A quantum Hall bilayer at total filling 2/3 of graphene's N = 3 Landau level, with Yukawa repulsion

Spin-polarized electrons, half in each of two infinite planes, are confined to graphene's N = 3 Landau level, at total filling ν = 2/3, with no tunnelling. Lengths are in magnetic lengths ℓ, and energies in e²/ℓ. The pair potential is v(r) = exp(−0.6r)/r, with transform v̂(k) = 2π/√(k² + 0.36). The level's form factor is F = 1 − (5/4)x + (1/4)x² − (1/96)x³, with x = k². Between the layers it is v_o = v(√(r² + d²)), for separations d = 0.4, 1.5 and 4. We bound ε, the least interaction energy per particle less the uniform mean field, in this projected model.

Bounds are rounded outwards: lower ones and their terms down, and upper ones (the trial states' energies) up. Gaps and percentages come from the printed numbers.

A particle has on average aₘ ≥ 0 partners of relative angular momentum m in its own layer, and bₘ ≥ 0 in the other. The guiding centres Rⱼ have three nonnegative structure factors s = ⟨|Σⱼσⱼ exp(ik·Rⱼ)|²⟩/N, averaged over angles. In s₊, σ = 1 and the mean density's peak is removed; in s₋, σ = ±1 by layer; and in sₓ, σ flips the layer. With [f] = ∫s f exp(−x/2) dx, x = k² and Laguerre's Lₘ(x),

aₘ = 2/3 − 2(−1)ᵐ + ([Lₘ]₊ + [Lₘ]₋)/2, bₘ = 2/3 + ([Lₘ]₊ − [Lₘ]₋)/2, [Lₘ]ₓ = (−1)ᵐ(2 − bₘ).

The last relation holds because swapping a pair's labels is, by the statistics, swapping its positions. Likewise aₘ = 0 for even m. With U_± = F²(v̂ ± v̂_o)/(8π), ε = ε₀ + ([U₊]₊ + [U₋]₋)/2, where ε₀ = −½∫(U₊ + U₋) exp(−x/2) dx = −0.16726, rounded down. Since s ≥ 0, any W ≤ U has [W] ≤ [U], and any Y ≥ 0 has [Y] ≥ 0. A certificate is a W whose moment the constraints bound from below. Interval arithmetic proves each inequality for all x > 0.

d = 0.4.
W₊ = 0.01872L₀ − 0.000005L₁ + 0.008705L₂ + 0.00354L₃ + 0.010055L₄ + 0.00948L₅ + 0.00487L₆ + 0.00042L₇ = 0.055785 − 0.147805x + 0.256325x²/2 − 0.25066x³/6 + 0.145205x⁴/24 − 0.04752x⁵/120 + 0.00781x⁶/720 − 0.00042x⁷/5040 ≤ U₊
W₋ = 0.01824L₀ + 0.000005L₁ + 0.008715L₂ + 0.00356L₃ + 0.009935L₄ + 0.00948L₅ + 0.00486L₆ + 0.00043L₇ = 0.055225 − 0.147425x + 0.255735x²/2 − 0.25035x³/6 + 0.145285x⁴/24 − 0.04767x⁵/120 + 0.00787x⁶/720 − 0.00043x⁷/5040 ≤ U₋
Y = 0.00002L₀ − 0.00001L₁ + 0.00002L₂ − 0.00002L₃ + 0.00001L₄ − 0.00001L₇ = 0.00001 + 0.00006x − 0.00019x²/2 + 0.00033x³/6 − 0.00034x⁴/24 + 0.00021x⁵/120 − 0.00007x⁶/720 + 0.00001x⁷/5040 ≥ 0

x | 0.5 | 1 | 1.2 | 1.9 | 4 | 5.5 | 5.6 | 5.7
U₊ | 0.08669 | 0.00004 | 0.00803 | 0.07617 | 0.07629 | 0.00030 | 0.00002 | 0.00065
W₊ | 0.00907 | 0.00003 | 0.00238 | 0.02062 | 0.02787 | 0.00006 | −0.00007 | 0.00018
U₋ | 0.01590 | 0.00001 | 0.00196 | 0.02224 | 0.03013 | 0.00013 | 0.00001 | 0.00030
W₋ | 0.00863 | −0.00039 | 0.00194 | 0.02009 | 0.02730 | 0.00003 | −0.00006 | 0.00024
Y | 0.00002 | 0.00002 | 0.00001 | 0.00001 | 0.00005 | 0.00007 | 0.00008 | 0.00008

So [W₊]₊ + [W₋]₋ − [Y]ₓ = 0.1142 − 0.11157ν + 0.0005b₀ + 0.00001b₂ + 0.0071a₃ + 0.00013b₄ + 0.01896a₅ + 0.00001b₆ + 0.00085a₇, and ε ≥ −0.16726 + 0.01991 = −0.14735.

d = 1.5.
W₊ = 0.02789L₀ − 0.000005L₁ + 0.012375L₂ + 0.006L₃ + 0.014755L₄ + 0.014115L₅ + 0.007375L₆ + 0.00106L₇ = 0.083565 − 0.22401x + 0.39294x²/2 − 0.39077x³/6 + 0.233055x⁴/24 − 0.080625x⁵/120 + 0.014795x⁶/720 − 0.00106x⁷/5040 ≤ U₊
W₋ = 0.02768L₀ + 0.000005L₁ + 0.012345L₂ + 0.00601L₃ + 0.014685L₄ + 0.014085L₅ + 0.007385L₆ + 0.00107L₇ = 0.083265 − 0.22369x + 0.39258x²/2 − 0.39075x³/6 + 0.233335x⁴/24 − 0.080865x⁵/120 + 0.014875x⁶/720 − 0.00107x⁷/5040 ≤ U₋
Y = 0.00001L₀ − 0.00001L₁ + 0.00001L₂ − 0.00001L₃ + 0.00001L₄ + 0.00001L₆ − 0.00001L₇ = 0.00001 − 0.00001x − 0.00002x²/2 + 0.00012x³/6 − 0.00019x⁴/24 + 0.00015x⁵/120 − 0.00006x⁶/720 + 0.00001x⁷/5040 ≥ 0

x | 0.5 | 1 | 1.1 | 2 | 4.8 | 5.5 | 7 | 11.8
U₊ | 0.06406 | 0.00003 | 0.00180 | 0.06090 | 0.01747 | 0.00022 | 0.08056 | 1.122
W₊ | 0.01312 | −0.00004 | 0.00137 | 0.03556 | 0.01413 | 0.00017 | 0.07083 | 1.120
U₋ | 0.03853 | 0.00002 | 0.00129 | 0.04985 | 0.01635 | 0.00021 | 0.07785 | 1.110
W₋ | 0.01294 | −0.00019 | 0.00122 | 0.03533 | 0.01392 | 0.00012 | 0.07093 | 1.109
Y | 5×10⁻⁶ | 3×10⁻⁶ | 4×10⁻⁶ | 0.00002 | 0.00002 | 0.00002 | 0.00014 | 0.00208

So [W₊]₊ + [W₋]₋ − [Y]ₓ = 0.16416 − 0.16713ν + 0.00022b₀ + 0.00004b₂ + 0.01201a₃ + 0.00008b₄ + 0.0282a₅ + 0.00003b₅ + 0.00213a₇, and ε ≥ −0.16726 + 0.02637 = −0.14089.

d = 4.
W₊ = 0.0283L₀ + 0.0125L₂ + 0.0062L₃ + 0.01495L₄ + 0.01435L₅ + 0.00755L₆ + 0.00115L₇ = 0.085 − 0.2285x + 0.4017x²/2 − 0.40075x³/6 + 0.2402x⁴/24 − 0.0838x⁵/120 + 0.0156x⁶/720 − 0.00115x⁷/5040 ≤ U₊
W₋ = W₊ ≤ U₋

x | 0.5 | 1 | 2.1 | 5.3 | 5.5 | 7 | 11.7 | 15
U₊ | 0.05255 | 0.00002 | 0.06118 | 0.00247 | 0.00021 | 0.07920 | 1.103 | 0.7132
W₊ | 0.01322 | −0.00011 | 0.04028 | 0.00217 | 0.00016 | 0.07188 | 1.101 | 0.6130
U₋ | 0.05004 | 0.00002 | 0.06095 | 0.00247 | 0.00021 | 0.07920 | 1.103 | 0.7132

So [W₊]₊ + [W₋]₋ = 0.1664 − 0.17ν + 0.0124a₃ + 0.0287a₅ + 0.0023a₇, and ε ≥ −0.16726 + 0.02653 = −0.14073.

Upper bounds come from Hartree–Fock states. In a coherent one every electron is in the layers' even superposition, and in a staggered one each layer has its own shifted copy of the pattern. Three crystals that converged poorly are left out.

State | d = 0.4 | d = 1.5 | d = 4
coherent uniform occupation | −0.0886 | −0.0670 | −0.0574
coherent stripes | −0.1117 (period 6.5) | −0.0846 (period 6.5) | −0.0713 (period 6.5)
coherent triangular Wigner crystal | −0.0993 (of holes) | −0.0758 (of holes) | −0.0632 (of holes)
coherent triangular crystal of 2-particle bubbles | −0.1112 (of holes) | −0.0843 (of holes) | −0.0709 (of holes)
coherent triangular crystal of 3-particle bubbles | −0.1139 (of holes) | −0.0862 (of holes) | −0.0728 (of holes)
coherent triangular crystal of 4-particle bubbles | −0.1077 (of holes) | −0.0817 (of holes) | −0.0692 (of holes)
staggered stripes | −0.1075 (period 6.6) | −0.1083 (period 6.6) | −0.1084 (period 6.5)
staggered triangular Wigner crystal | −0.0820 | −0.0767 | −0.0757
staggered square Wigner crystal | −0.0908 | −0.0855 | –
staggered square crystal of 2-particle bubbles | −0.1048 | −0.1063 | −0.1066
coherent triangular crystal of 5-particle bubbles | – | – | −0.0639 (of holes)

Optimized lower bounds follow, first from the pair constraints up to a given m, and last with one group of them left out.

Constraints | d = 0.4 | d = 1.5 | d = 4 | Time
s ≥ 0 alone | −0.1673 | −0.1673 | −0.1673 | –
m ≤ 1 | −0.1673 | −0.1673 | −0.1673 | 0.2 s
m ≤ 3 | −0.1673 | −0.1673 | −0.1673 | 0.2 s
m ≤ 5 | −0.1593 | −0.1580 | −0.1579 | 0.2 s
m ≤ 7 | −0.1473 | −0.1408 | −0.1407 | 0.3 s
m ≤ 11 | −0.1464 | −0.1408 | −0.1406 | 0.5 s
m ≤ 15 | −0.1463 | −0.1406 | −0.1405 | 0.5 s
m ≤ 19 | −0.1463 | −0.1406 | −0.1405 | 0.8 s
m ≤ 19 without the statistics' zeros | −0.1466 | −0.1407 | −0.1405 | –
m ≤ 18 without aₘ ≥ 0 | −0.1660 | −0.1659 | −0.1659 | –
m ≤ 19 without bₘ ≥ 0 | −0.1469 | −0.1406 | −0.1405 | –
m ≤ 19 without sₓ ≥ 0 | −0.1463 | −0.1406 | −0.1405 | –

With gaps relative to the best trial energy:
At d = 0.4, −0.1463 ≤ ε ≤ −0.1139 (28%).
At d = 1.5, −0.1406 ≤ ε ≤ −0.1083 (30%).
At d = 4, −0.1405 ≤ ε ≤ −0.1084 (30%).

The first amplitudes at the relaxations' optima are uncertified, and 0 means under 0.0005.

m | 0 | 1 | 2 | 3 | 4 | 5 | 6 | 7
pseudopotential Vₘ in a layer | 0.190 | 0.0922 | 0.104 | 0.0827 | 0.0911 | 0.0793 | 0.0553 | 0.0327
d = 0.4, Vₘ across | 0.136 | 0.0812 | 0.0775 | 0.0675 | 0.0644 | 0.0553 | 0.0419 | 0.0296
d = 0.4, aₘ | 0 | 1.56 | 0 | 0 | 0 | 0 | 0 | 0.69
d = 0.4, bₘ | 0 | 1.05 | 0 | 2.81 | 0 | 0 | 1.56 | 1.77
d = 1.5, Vₘ across | 0.0578 | 0.0440 | 0.0378 | 0.0331 | 0.0288 | 0.0246 | 0.0203 | 0.0165
d = 1.5, aₘ | 0 | 1.61 | 0 | 0 | 0 | 0 | 0 | 0
d = 1.5, bₘ | 0 | 0.57 | 0.70 | 2.61 | 0 | 0 | 1.85 | 1.31
d = 4, Vₘ across | 0.00964 | 0.00833 | 0.00727 | 0.00636 | 0.00557 | 0.00486 | 0.00424 | 0.00369
d = 4, aₘ | 0 | 1.61 | 0 | 0 | 0 | 0 | 0 | 0
d = 4, bₘ | 0 | 0 | 1.63 | 2.30 | 0 | 0.56 | 0.59 | 1.53